Choosing operators to bound an observable: the π electrons of the pentadienyl cation with its C4–C5 bond stretched to 3.45 Å

The pentadienyl cation (C₅H₇⁺, SMILES C=C[CH+]C=C, with its heavy atoms numbered from the left), with its C4–C5 bond stretched from 1.36 to 3.45 Å. Bond lengths in Å: C1–C2 1.36; C3–C4 1.40. We keep 4 electrons in 5 localized RHF/6-31G orbitals, and freeze the other 32. Filled in the mean field: 1 = π(C3–C4), 2 = π(C1–C2). Empty: 3 = p(C5), 4 = π*(C3–C4), 5 = π*(C1–C2).

Let a_p and b_p remove an up and a down electron from orbital p, and E_pq = a_p†a_q + b_p†b_q. Then H = Σ h_pq E_pq + ½ Σ (pq|rs) (E_pq E_rs − δ_qr E_ps) is defined by these rounded integrals, with h_pq = h_qp and (pq|rs) = (qp|rs) = (rs|pq). Any others are set to zero. That can drop small repulsion integrals. With that and the rounding, this H is only a model of the active space. Energies are in millihartree.
h11 = −1499, h22 = −1458, h33 = −499, h44 = −1252, h55 = −1105, h12 = −83, h13 = 6, h14 = −38, h15 = −10, h23 = −1, h24 = −29, h25 = 105, h34 = 2, h45 = 59
(11|11) = 460, (11|22) = 224, (11|33) = 139, (11|44) = 423, (11|55) = 204, (22|22) = 429, (22|33) = 89, (22|44) = 290, (22|55) = 434, (33|33) = 609, (33|44) = 126, (33|55) = 85, (44|44) = 488, (44|55) = 253, (55|55) = 493
(12|12) = 14, (14|14) = 118, (15|15) = 15, (24|24) = 39, (25|25) = 124, (45|45) = 17
(11|12) = 24, (11|13) = −3, (11|14) = −52, (11|15) = 42, (11|24) = 47, (11|25) = −35, (11|45) = −21, (22|12) = −9, (22|14) = 54, (22|15) = −25, (22|24) = −45, (22|25) = −30, (22|45) = 35, (33|12) = 3, (33|13) = 3, (33|14) = −14, (33|15) = 9, (33|24) = 9, (33|25) = −7, (33|45) = −4, (44|12) = 40, (44|13) = −3, (44|14) = 46, (44|15) = 25, (44|24) = 57, (44|25) = −56, (55|12) = −25, (55|14) = 40, (55|15) = −39, (55|24) = −55, (55|25) = 30, (55|45) = 26
(12|14) = 20, (12|15) = 5, (12|24) = 18, (12|25) = −18, (14|15) = −23, (14|24) = 14, (14|25) = −8, (14|45) = 18, (15|24) = 9, (15|25) = −22, (15|45) = −3, (24|25) = 7, (24|45) = −15, (25|45) = −31

E₀ is the lowest energy of this finite-basis H for 4 electrons with total spin 0. ⟨H⟩ is linear in the moments γ_pq = ⟨E_pq⟩ and Γ(pq|rs) = ⟨E_pq E_rs⟩ − δ_qr γ_ps, the spin-free one- and two-electron reduced density matrices (RDMs). As H is real, we can take the state to be real, with γ_pq = γ_qp and Γ(pq|rs) = Γ(rs|pq) = Γ(qp|sr). Minimizing ⟨H⟩ over all values of the moments that meet a chosen set of necessary conditions is a semidefinite program, and gives a lower bound (the variational 2-RDM method, or bootstrap).

Our operators are the excitations E_pq, the triplet excitations M_pq = √6 b_p†a_q, the singlet pairs S_pq = b_q a_p + b_p a_q, the triplet pairs T_pq = √6 a_q a_p, the hole pairs S† and T†, and c_p = √2 a_p and c†. The square roots only clear fractions. Averaging a state over all directions of its spin leaves γ and Γ unchanged, so we always do so, for trial states too. Then γ and Γ determine the averages of our operators' products. Normal ordering gives
⟨E_pq†E_rs⟩ = δ_pr γ_qs + Γ(qp|rs)
⟨S_pq†S_rs⟩ = Γ(pr|qs) + Γ(ps|qr)
⟨T_pq†T_rs⟩ = Γ(pr|qs) − Γ(ps|qr)
For holes, add 2δ_pq w_rs + 2δ_rs w_pq − δ_ps w_rq − δ_rq w_ps to each Γ(pq|rs), where w = δ − γ.

The N-representability conditions that we impose are:
- Sum rules, two for the number of electrons and one for the total spin: Σ γ_pp = 4, Σ_r Γ(pq|rr) = 3γ_pq and Σ_r Γ(pr|rq) = 0.
- Box bounds: 0 ≤ γ_pp ≤ 2, 0 ≤ Γ(pp|qq) ≤ 4, and any other γ is within ±1 and Γ within ±2.
- ⟨A†A⟩ ≥ 0 for each single operator A above.
- The square O†O has ⟨O†O⟩ ≥ 0 for every real combination O of the operators in a chosen basis, so that their moment matrix ⟨A†B⟩ is positive semidefinite. It has a block for each type of operator, and the constant 1 counts as type E. Complete blocks give the P (S, T), Q (S†, T†) and G (E, M) conditions.

This H is small enough to diagonalize, so we do that first. To make a trial state, we take the main kets of the exact lowest state, and optimize and round their amplitudes. This trial state, which we don't normalize, gives an upper bound. In its kets, pq creates the singlet pair a_p†b_q† + a_q†b_p†, and pp creates a_p†b_p†.
ψ = 100|11 22⟩ − 19|11 55⟩ − 19|22 44⟩ + 7|22 45⟩ − 6|12 55⟩ + 5|14 22⟩ − 4|15 24⟩ + 4|44 55⟩ + 3|11 25⟩ − 3|15 22⟩ − 3|22 55⟩ − 2|11 24⟩ − 2|11 44⟩ + |12 44⟩ − |14 25⟩ − |14 55⟩ + |24 55⟩
Its energy is U ≈ −4211.428, and its correlation energy, counted from its first ket, is 54. The orbitals hold 1.89, 1.92, 0.00, 0.09 and 0.10 electrons. By the gap we mean U minus the lower bound, and by a gain or loss a rise or fall of the lower bound. We also solve with complete blocks beforehand, and use that bound and E₀ to judge our progress and decide when to stop.

We want to bound X = γ55 in the lowest state with this number and spin. It is the number of electrons in orbital 5, and is 0.100 in ψ. That lowest state has ⟨H⟩ ≤ U, so we add that to the conditions, and find the least and the greatest X that they allow. We start from the 42 operators that come nearest to annihilating ψ, add 14 by a greedy search for the energy's bound, and drop 12 that add little to it. That gives this basis:
Block E: E23, E43, E53
Block M: all but M31, M32, M33, M34, M35, M51 and M52
Block S: all but S12, S15, S22, S33, S35 and S55
Block S†: S11†, S12†, S14†, S15†, S22†, S25†, S55†
Block T: T13, T14, T23, T34
Block T†: T12†, T14†, T25†

We first find the interval that complete blocks allow, so that we can stop if ours gets nearly as narrow. At each step we look for single operators or groups of up to three that would rule out the solution at either end, and shortlist them by cheap estimates that use ψ. We try each candidate by solving for both ends again, and keep the one that narrows the interval most per operator. Those that we show or work through are picked afterwards: the winner, the best for each end and for the energy, and a sample that favours the better ones. We give each with the lowest eigenvalue that its block would have at each end's solution, and with what it would gain for the energy's own lower bound. The ends are rounded outwards, and their rises and falls follow from the rounded ends. Choices are made before rounding, and ties or very near ties are broken arbitrarily. Gains, losses and computed bounds follow from the rounded gaps, so a very small gain or loss shows as zero. Moments, matrix entries, weights and other diagnostics are each rounded from unrounded values, so they can disagree in the last digits, or show as zero when small. Numbers are computed in floating point unless they are called proved. Proved bounds are also rounded outwards, and the proof rounds U up. By the minimizer we mean the optimal moments, taken near their analytic centre if they aren't unique.

Step 1. Now 0.000 ≤ X ≤ 1.119, and the gap is 96.3. We try 30 candidates, and show 7.
The solution with the greatest X has γ55 = 1.119 (0.10 in ψ), Γ(22|22) = 0.348 (1.90 in ψ), γ22 = 0.956, γ44 = 0.65, Γ(24|24) = −0.231, Γ(25|25) = −0.424, Γ(44|44) = 0.27, Γ(45|45) = −0.137 and Γ(55|55) = 0.686. For O = S22† + S55† + 0.4 S44†,
⟨O†O⟩ = [4 − 4γ22 + 2Γ(22|22)] + [4 − 4γ55 + 2Γ(55|55)] + 0.16[4 − 4γ44 + 2Γ(44|44)] + 4Γ(25|25) + 1.6Γ(24|24) + 1.6Γ(45|45) = 0.87 + 0.90 + 0.31 − 1.70 − 0.37 − 0.22 = −0.21, against 3.0 in ψ.
add | eigenvalue at the least X | at the greatest | rise of the least X | fall of the greatest | gain for the energy
M35 | −0.18 | −0.028 | 0.000 | 0.000 | 0.5
M52 | −0.23 | −1.3 | 0.008 | 0.061 | 7.8
S22, S55 | −0.29 | −1.0 | 0.006 | 0.162 | 22.4
S33 | −0.10 | −0.093 | 0.000 | 0.001 | 0.1
S34† | −0.0076 | −0.023 | 0.000 | 0.000 | 0.8
S44† | −0.25 | −0.25 | 0.002 | 0.031 | 8.8
T45† | 0.017 | −1.9 | 0.000 | 0.116 | 3.4
We keep T45†, which puts a triplet pair into π*(C3–C4) and π*(C1–C2).

Step 2. Now 0.000 ≤ X ≤ 1.003, and the gap is 92.9. We try 29 candidates, and show 6.
The solution with the greatest X has γ55 = 1.00 (0.10 in ψ) and Γ(22|22) = 0.57 (1.90 in ψ). For A = S22†, B = S55†, C = S11† and D = S44†,
⟨A†A⟩ = 4 − 4γ22 + 2Γ(22|22) = 0.58
⟨A†B⟩ = 2Γ(25|25) = −0.66, ⟨B†B⟩ = 4 − 4γ55 + 2Γ(55|55) = 0.88
⟨A†C⟩ = 2Γ(12|12) = 0.28, ⟨B†C⟩ = 2Γ(15|15) = −0.45, ⟨C†C⟩ = 4 − 4γ11 + 2Γ(11|11) = 0.53
⟨A†D⟩ = 2Γ(24|24) = −0.68, ⟨B†D⟩ = 2Γ(45|45) = −0.22, ⟨C†D⟩ = 2Γ(14|14) = −0.62, ⟨D†D⟩ = 4 − 4γ44 + 2Γ(44|44) = 1.87
So O = A + 0.9B + 0.7C + 0.6D has ⟨O†O⟩ = −0.71, against 2.6 in ψ.
add | at the least | at the greatest | rise | fall | energy
M52 | −0.23 | −0.53 | 0.008 | 0.022 | 5.3
S22, S55 | −0.29 | −0.73 | 0.007 | 0.132 | 28.9
S24† | −0.025 | −0.24 | 0.000 | 0.054 | 6.4
S34† | −0.0076 | −0.012 | 0.000 | 0.000 | 0.7
S44† | −0.25 | −0.38 | 0.002 | 0.075 | 16.0
T24, T25 | −0.019 | −0.76 | 0.000 | 0.039 | 7.1
We keep S44†, which puts a singlet pair into π*(C3–C4).

Step 3. Now 0.002 ≤ X ≤ 0.928, and the gap is 76.9. We try 25 candidates, and show 8.
The solution with the greatest X has Γ(11|22) = 1.65 (3.64 in ψ), Γ(22|22) = 0.61 (1.90 in ψ), Γ(15|25) = 0.42 (0.11 in ψ; coefficient −44 in ⟨H⟩, counting every term with this moment), Γ(12|21) = −0.40, Γ(12|22) = 0.19, Γ(25|25) = −0.33 and Γ(55|55) = 0.39. For O = S55 − 0.7 S12 + 0.6 S22,
⟨O†O⟩ = 2Γ(55|55) + 0.49[Γ(11|22) + Γ(12|21)] + 0.72Γ(22|22) − 2.8Γ(15|25) + 2.4Γ(25|25) − 1.68Γ(12|22) = 0.78 + 0.61 + 0.44 − 1.18 − 0.79 − 0.32 = −0.46, against 1.3 in ψ.
add | at the least | at the greatest | rise | fall | energy
M52 | −0.14 | −0.77 | 0.009 | 0.044 | 5.6
S12 | −0.0034 | −0.087 | 0.000 | 0.005 | 2.4
S12, S22, S55 | −0.13 | −0.80 | 0.011 | 0.181 | 33.0
S15 | −0.0057 | −0.10 | 0.000 | 0.008 | 1.2
S22, S55 | −0.12 | −0.59 | 0.007 | 0.080 | 19.9
S34† | −0.055 | −0.050 | 0.000 | 0.003 | 0.9
T25 | −0.020 | −0.12 | 0.000 | 0.002 | 1.9
T15† | −0.0030 | −0.53 | 0.000 | 0.032 | 2.7
We keep S12, S22 and S55.

Step 4. Now 0.013 ≤ X ≤ 0.747, and the gap is 43.9. We try 26 candidates, and show 8.
The solution with the greatest X has γ44 = 0.53 (0.09 in ψ) and γ12 = 0.26 (0.03 in ψ; coefficient −166 in ⟨H⟩). For A = T14† and B = T24†,
⟨A†A⟩ = 6 − 3γ11 − 3γ44 + Γ(11|44) − Γ(14|41) = 0.41
⟨A†B⟩ = −3γ12 + Γ(12|44) − Γ(14|42) = −1.06, ⟨B†B⟩ = 6 − 3γ22 − 3γ44 + Γ(22|44) − Γ(24|42) = 0.92
So O = A + 0.8B has ⟨O†O⟩ = −0.70, against 0.079 in ψ.
add | at the least | at the greatest | rise | fall | energy
E11, E22, E44 | −0.0033 | −0.21 | 0.000 | 0.035 | 1.1
E14, E25, E41 | −0.093 | −0.078 | 0.005 | 0.003 | 3.4
E24, E51 | −0.041 | −0.22 | 0.003 | 0.019 | 7.2
M52 | −0.053 | −0.17 | 0.003 | 0.014 | 0.2
S24† | −0.016 | −0.11 | 0.001 | 0.027 | 5.4
T24 | −0.012 | −0.11 | 0.000 | 0.014 | 3.7
T24, T25 | −0.023 | −0.54 | 0.001 | 0.062 | 8.4
T24† | −0.016 | −0.60 | 0.001 | 0.083 | 9.6
We keep T24†, which puts a triplet pair into π(C1–C2) and π*(C3–C4).

Step 5. Now 0.014 ≤ X ≤ 0.664, and the gap is 34.3. We try 25 candidates, and show 8.
The solution with the greatest X has γ55 = 0.66 (0.10 in ψ) and γ45 = −0.27 (−0.04 in ψ; coefficient 118 in ⟨H⟩). For A = T14† and B = T15†,
⟨A†A⟩ = 6 − 3γ11 − 3γ44 + Γ(11|44) − Γ(14|41) = 0.50
⟨A†B⟩ = −3γ45 + Γ(11|45) − Γ(14|51) = 0.90, ⟨B†B⟩ = 6 − 3γ11 − 3γ55 + Γ(11|55) − Γ(15|51) = 0.62
So O = A − 0.9B has ⟨O†O⟩ = −0.62, against 0.090 in ψ.
add | at the least | at the greatest | rise | fall | energy
E12, E45 | −0.033 | −0.11 | 0.001 | 0.002 | 0.5
M52 | −0.057 | −0.057 | 0.002 | 0.004 | 0.3
S15 | −0.047 | −0.11 | 0.000 | 0.047 | 2.6
S24† | −0.016 | −0.076 | 0.000 | 0.015 | 2.2
S45† | −0.0056 | −0.19 | 0.000 | 0.033 | 3.3
T15 | −0.11 | −0.040 | 0.000 | 0.004 | 0.6
T24 | −0.012 | −0.013 | 0.000 | 0.001 | 0.1
T15† | −0.025 | −0.47 | 0.000 | 0.054 | 1.7
We keep T15†, which puts a triplet pair into π(C3–C4) and π*(C1–C2).

Step 6. Now 0.014 ≤ X ≤ 0.610, and the gap is 32.6. We try 27 candidates, and show 10.
The solution with the greatest X has Γ(11|11) = 0.99 (1.88 in ψ). For A = S11†, B = S45† and C = S44†,
⟨A†A⟩ = 4 − 4γ11 + 2Γ(11|11) = 0.324
⟨A†B⟩ = 2Γ(14|15) = 0.551, ⟨B†B⟩ = 2 − γ44 − γ55 + Γ(44|55) + Γ(45|54) = 1.48
⟨A†C⟩ = 2Γ(14|14) = −0.56, ⟨B†C⟩ = −2γ45 + 2Γ(44|45) = 0.36, ⟨C†C⟩ = 4 − 4γ44 + 2Γ(44|44) = 2.69
So O = A − 0.4B + 0.3C has ⟨O†O⟩ = −0.060, against 0.17 in ψ.
add | at the least | at the greatest | rise | fall | energy
E14, E25, E41 | −0.093 | −0.068 | 0.006 | 0.004 | 4.3
E15, E42 | −0.057 | −0.049 | 0.006 | 0.001 | 4.3
E24 | −0.0094 | −0.041 | 0.000 | 0.001 | 0.1
E24, E51, E55 | −0.044 | −0.29 | 0.004 | 0.061 | 7.8
M52 | −0.057 | −0.037 | 0.002 | 0.003 | 2.1
S15 | −0.044 | −0.15 | 0.001 | 0.044 | 3.1
S45† | −0.0074 | −0.16 | 0.001 | 0.033 | 2.9
T12 | −0.032 | −0.030 | 0.001 | 0.003 | 0.2
T25 | −0.022 | −0.024 | 0.000 | 0.002 | 0.6
T34† | −0.022 | −0.10 | 0.000 | 0.006 | 0.6
We keep S15, which takes a singlet pair from π(C3–C4) and π*(C1–C2).

Step 7. Now 0.015 ≤ X ≤ 0.566, and the gap is 29.48. We try 27 candidates, and show 12.
The solution with the least X has Γ(22|55) = 0.002 (0.04 in ψ), Γ(15|42) = −0.008 (0.007 in ψ; coefficient 18 in ⟨H⟩), Γ(12|45) = 0.011 (−0.003 in ψ; coefficient 0 in ⟨H⟩), Γ(11|44) = 0.004, Γ(14|41) = 0.004 and Γ(25|52) = 0.002. For O = T14 − T25,
⟨O†O⟩ = [Γ(11|44) − Γ(14|41)] + [Γ(22|55) − Γ(25|52)] − 2[Γ(12|45) − Γ(15|42)] = 0.000 + 0.000 − 0.038 = −0.038, against 0.10 in ψ.
add | at the least | at the greatest | rise | fall | energy
E11, E22, E55 | −0.0021 | −0.14 | 0.000 | 0.010 | 0.13
E13 | −0.00052 | −0.013 | 0.000 | 0.002 | 0.02
E15, E42 | −0.052 | −0.087 | 0.006 | 0.005 | 4.59
E25 | −0.0038 | −0.010 | 0.000 | 0.001 | 0.06
M52 | −0.055 | −0.087 | 0.003 | 0.005 | 1.76
S24† | −0.016 | −0.10 | 0.002 | 0.031 | 3.98
S45† | −0.0064 | −0.26 | 0.001 | 0.065 | 3.44
T12 | −0.019 | −0.021 | 0.001 | 0.003 | 0.13
T12, T45 | −0.067 | −0.19 | 0.003 | 0.009 | 1.06
T24, T25, T45 | −0.040 | −0.33 | 0.003 | 0.041 | 4.79
T25 | −0.022 | −0.017 | 0.001 | 0.001 | 0.39
T34† | −0.018 | −0.037 | 0.001 | 0.002 | 0.30
We keep S45†, which puts a singlet pair into π*(C3–C4) and π*(C1–C2).

Step 8. Now 0.016 ≤ X ≤ 0.501, and the gap is 26.04. We try 28 candidates, and show 11.
The solution with the greatest X has Γ(15|24) = −1.03 (−0.13 in ψ; coefficient 18 in ⟨H⟩), γ11 = 1.51, γ44 = 0.35, Γ(15|51) = 0.00 and Γ(24|42) = −0.05. For O = E24 + 0.6 E51,
⟨O†O⟩ = [γ44 + Γ(24|42)] + 0.36[γ11 + Γ(15|51)] + 1.2Γ(15|24) = 0.30 + 0.54 − 1.24 = −0.40, against 0.51 in ψ.
add | at the least | at the greatest | rise | fall | energy
E11, E15, E42 | −0.054 | −0.20 | 0.006 | 0.022 | 6.14
E13 | −0.00049 | −0.019 | 0.000 | 0.001 | 0.02
E14, E15, E42 | −0.058 | −0.18 | 0.006 | 0.028 | 6.89
E14, E25, E41 | −0.089 | −0.059 | 0.008 | 0.004 | 6.12
E15, E42 | −0.053 | −0.14 | 0.006 | 0.012 | 5.59
E21 | −0.012 | −0.015 | 0.000 | 0.000 | 0.08
E24, E51 | −0.041 | −0.30 | 0.004 | 0.058 | 6.86
M31 | −0.024 | −0.017 | 0.000 | 0.000 | 0.21
S24† | −0.016 | −0.078 | 0.001 | 0.026 | 3.44
T24, T25, T35 | −0.039 | −0.29 | 0.003 | 0.026 | 3.73
T24, T25, T45 | −0.039 | −0.24 | 0.002 | 0.031 | 3.99
We keep E24 and E51.

Step 9. Now 0.020 ≤ X ≤ 0.443, and the gap is 19.18. We try 28 candidates, and show 8.
The solution with the greatest X has Γ(15|24) = −0.742 (−0.13 in ψ; coefficient 18 in ⟨H⟩), γ11 = 1.558, γ22 = 1.64, γ44 = 0.320, Γ(15|42) = −0.03, Γ(15|51) = 0.052, Γ(24|24) = −0.169 and Γ(24|42) = 0.022. For O = E24 + 0.5 E51 + 0.1 E42,
⟨O†O⟩ = [γ44 + Γ(24|42)] + 0.25[γ11 + Γ(15|51)] + 0.01[γ22 + Γ(24|42)] + Γ(15|24) + 0.2Γ(24|24) + 0.1Γ(15|42) = 0.3420 + 0.4025 + 0.0166 − 0.7420 − 0.0338 − 0.0030 = −0.0177, against 0.35 in ψ.
add | at the least | at the greatest | rise | fall | energy
E11, E22 | −0.0070 | −0.22 | 0.001 | 0.070 | 2.70
E11, E22, E55 | −0.011 | −0.33 | 0.001 | 0.102 | 3.89
E41 | −0.0052 | −0.0032 | 0.000 | 0.001 | 0.11
E42 | −0.0035 | −0.017 | 0.000 | 0.005 | 0.28
S13† | −0.0057 | −0.027 | 0.000 | 0.003 | 0.28
S24† | −0.020 | −0.073 | 0.002 | 0.031 | 2.93
S34† | −0.016 | −0.016 | 0.000 | 0.002 | 0.42
T12 | −0.010 | −0.016 | 0.000 | 0.001 | 0.22
We keep E11 and E22.

Step 10. Now 0.021 ≤ X ≤ 0.373, and the gap is 16.48. We try 25 candidates, and show 10.
The solution with the greatest X has Γ(14|52) = 0.180 (0.00 in ψ; coefficient −16 in ⟨H⟩), Γ(14|25) = 0.43 (0.04 in ψ; coefficient −16 in ⟨H⟩), γ11 = 1.70, γ44 = 0.23, γ55 = 0.37, Γ(14|14) = −0.35, Γ(14|41) = 0.012 and Γ(25|52) = −0.02. For O = E14 − 0.9 E25 + 0.4 E41,
⟨O†O⟩ = [γ44 + Γ(14|41)] + 0.81[γ55 + Γ(25|52)] + 0.16[γ11 + Γ(14|41)] − 1.8Γ(14|52) + 0.8Γ(14|14) − 0.72Γ(14|25) = 0.242 + 0.284 + 0.274 − 0.324 − 0.280 − 0.310 = −0.114, against 0.14 in ψ.
add | at the least | at the greatest | rise | fall | energy
E13, E54 | −0.058 | −0.085 | 0.000 | 0.001 | 0.09
E14, E25, E41 | −0.090 | −0.10 | 0.007 | 0.013 | 3.04
E15 | −0.011 | −0.015 | 0.001 | 0.006 | 0.86
E21, E55 | −0.0095 | −0.14 | 0.000 | 0.064 | 1.66
E25 | −0.0091 | −0.0034 | 0.000 | 0.001 | 0.24
E44, E55 | −0.015 | −0.21 | 0.001 | 0.081 | 3.06
E55 | −0.0054 | −0.087 | 0.000 | 0.032 | 1.19
S13† | −0.0056 | −0.021 | 0.000 | 0.002 | 0.21
S24† | −0.018 | −0.094 | 0.002 | 0.031 | 1.99
T34† | −0.015 | −0.028 | 0.000 | 0.002 | 0.34
We keep E44 and E55.

We have added 15 operators. We stop here to keep the program small. A greedy search for the energy's bound, in which we allow larger groups, would have added E14, E25, E41, E52, M51, M52, S15, S22, S55, S24†, S44†, S45†, T15†, T24† and T45† instead.
basis | least X | greatest X | energy's gap
chosen for X | 0.022 | 0.292 | 13.42
chosen for the energy | 0.036 | 0.401 | 8.97
complete | 0.052 | 0.168 | 2.735

For a proof, we bound H + fX from below with our basis, where 1/|f| is about the multiplier of the energy condition at each end. The certificates, rounded to rational numbers and verified in exact arithmetic, prove that in every state with this number and spin:
⟨H⟩ + 470X ≥ −4200.73, so ⟨H⟩ ≤ −4211.42 gives X ≥ 0.022.
⟨H⟩ − 120X ≥ −4246.38, so ⟨H⟩ ≤ −4211.42 gives X ≤ 0.292.
So we have proved 0.022 ≤ X ≤ 0.292 in the lowest state of this H with this number and spin. The exact state from our earlier diagonalization has X ≈ 0.101.